⁶²Ni in the p3/2–f5/2–p1/2–g9/2 shell model with a Gaussian force, spin 3

⁶²Ni is modelled as six neutrons outside an inert ⁵⁶Ni core, in the finite basis of the orbits 1p3/2, 0f5/2, 1p1/2 and 0g9/2 at ε = 0, 0.8, 1.1 and 3.5 MeV. They interact only through the force v exp(−r₁₂²/b²), for oscillator orbitals of length b, with v = −30 MeV in spin singlets and 0 MeV in triplets. Bound E, the lowest of the 667 levels with spin I = 3 and either parity.

Bounds are rounded outwards (lower ones down, upper ones up). Gaps come from the printed numbers, and each set of other percentages is rounded to sum to 100%, counting any unlisted rest.

Some diagonal elements of the interaction V, in MeV:
p3/2–p3/2, J = 0, 2: −1.84, −0.58
p3/2–f5/2, J = 1…4: 0, −0.20, −0.13, −0.82
p3/2–p1/2, J = 1, 2: 0, −1.17
f5/2–f5/2, J = 0, 2, 4: −1.48, −0.60, −0.25
f5/2–p1/2, J = 2, 3: −0.71, −0.10
p1/2–p1/2, J = 0: −0.92
Between J = 0 pairs in p3/2, f5/2, p1/2, g9/2, V ≈ [−1.84, −0.57, −1.30, −0.69; −0.57, −1.48, −0.40, −1.39; −1.30, −0.40, −0.92, −0.49; −0.69, −1.39, −0.49, −1.67].

Average over all determinants of (p3/2)⁴ (f5/2)². Pair counts times means of the unrounded V are 6·(−0.795) for p3/2–p3/2, 8·(−0.387) for p3/2–f5/2 and 1·(−0.450) for f5/2–f5/2. With Σε = 1.6, this centroid, taken without regard to spin, is −6.72.

H is the sum over 15 pairs of V + (ε₁ + ε₂)/5, whose lowest eigenvalues are at least −3.497 (J = 0⁺), −1.962 (J = 2⁺), −1.338 (J = 0⁺) and −0.789 (J = 4⁺). So E ≥ 15·(−3.497) ≥ −52.46. By Yang's bound one pair state holds at most 6·18/(2·22) = 27/11 pairs, so filling the multiplets gives E ≥ (27/11)·(−3.497) + (135/11)·(−1.962) + (3/11)·(−1.338) ≥ −33.03.

Minimizing ⟨H⟩ over two-body density matrices that obey necessary conditions gives a lower bound. Coupled to good angular momentum, the matrix has 65 entries, with ⟨I²⟩ = 12 (which fixes the spin only on average). D, Q and G require ⟨O†O⟩ ≥ 0 for O = aa, a†a† and a†a, and T1 and T2 require ⟨O†O + OO†⟩ ≥ 0 for a†a†a† and a†a†a, in blocks labelled by the rank and parity of O. Where a row's optimum clearly violates a block not yet imposed, one is named.
conditions | blocks, largest size | E ≥ | gap | violated eigenvalue | time
D | 13, 6 | −40.69 | 2454% | G(1⁺): −2.6 | 30 ms
DQ | 26, 6 | −39.95 | 2398% | G(1⁺): −2.0 | 60 ms
DG | 29, 9 | −10.05 | 150% | Q(0⁺): −0.13 | 70 ms
DQG | 42, 9 | −10.01 | 147% | T2(1/2⁻): −0.040 | 0.1 s
+T1 | 63, 16 | −10.01 | 147% | T2(1/2⁻): −0.038 | 0.3 s
+T2 | 88, 50 | −9.76 | 129% | – | 2 s
From above, diagonalization in the better parity sector (2,545 states, 0.1 s) gives −8.05. So −9.76 ≤ E ≤ −8.05 MeV, with the lower bound from the +T2 row, whose own certificate isn't printed. Gaps to that upper bound are shares of 1.33 MeV, the trial state's gain below the centroid.

In the trial state, the DQG certificate's squares make up its gap of 1.96 MeV (G 95%, D 4%, Q 1%). Of its 16 G blocks, these matter most. Listed, from unrounded values, are the lowest eigenvalue at the DQ optimum, the MeV lost if the block is dropped, its squares' value in the trial state, and the main transitions in its leading square.
block | eigenvalue | loss | value | transitions
(1⁺) | −2.00 | 7.3 | 0.83 | 24% p3/2→p3/2, 22% g9/2→g9/2, 17% f5/2→f5/2
(3⁺) | −2.00 | 0.39 | 0.41 | 88% g9/2→g9/2, 5% f5/2→p3/2
(2⁻) | −0.61 | 0.32 | 0.17 | 93% g9/2→f5/2, 7% f5/2→g9/2
(2⁺) | −2.00 | 0.14 | 0.29 | 39% f5/2→p3/2, 23% p1/2→p3/2, 21% f5/2→p1/2
(3⁻) | −0.41 | 0.10 | 0.07 | 55% g9/2→f5/2, 40% g9/2→p3/2, 4% f5/2→g9/2
(4⁻) | −0.41 | 0.063 | 0.08 | 36% g9/2→f5/2, 35% g9/2→p1/2, 23% g9/2→p3/2

The orbits' occupations (uncertified), and the number of pairs in the fullest J = 0 state:
optimum | p3/2 | f5/2 | p1/2 | g9/2 | pairs
DQ | 2.00 | 1.80 | 1.00 | 1.20 | 10.95
DQG | 3.41 | 1.09 | 1.24 | 0.25 | 1.52
+T1 | 3.41 | 1.09 | 1.24 | 0.25 | 1.52
+T2 | 3.46 | 0.98 | 1.30 | 0.25 | 1.46
diagonalization | 3.67 | 1.17 | 1.12 | 0.04 | 0.88

The lowest level of each of these spins, with the same H, has these two lower bounds and upper bound:
I | DQG | +T2 | E ≤
0 | −10.33 | −10.22 | −10.19
1 | −10.29 | −10.17 | −6.91
2 | −10.19 | −10.01 | −8.69
3 | −10.01 | −9.76 | −8.05
4 | −9.77 | −9.42 | −7.75
5 | −9.45 | −8.98 | −6.50
6 | −9.06 | −8.44 | −6.11
Above the I = 0 level, I = 2 lies at 0.18 to 1.53, I = 3 lies at 0.43 to 2.17 and I = 4 lies at 0.77 to 2.47 MeV, and I = 1, 5 and 6 lie above it too. A mixture of the I = 0 and 6 trial states has the same ⟨I²⟩ as I = 3 and an energy of at most −9.02, so no further positivity condition could lift that spin's bound above that energy.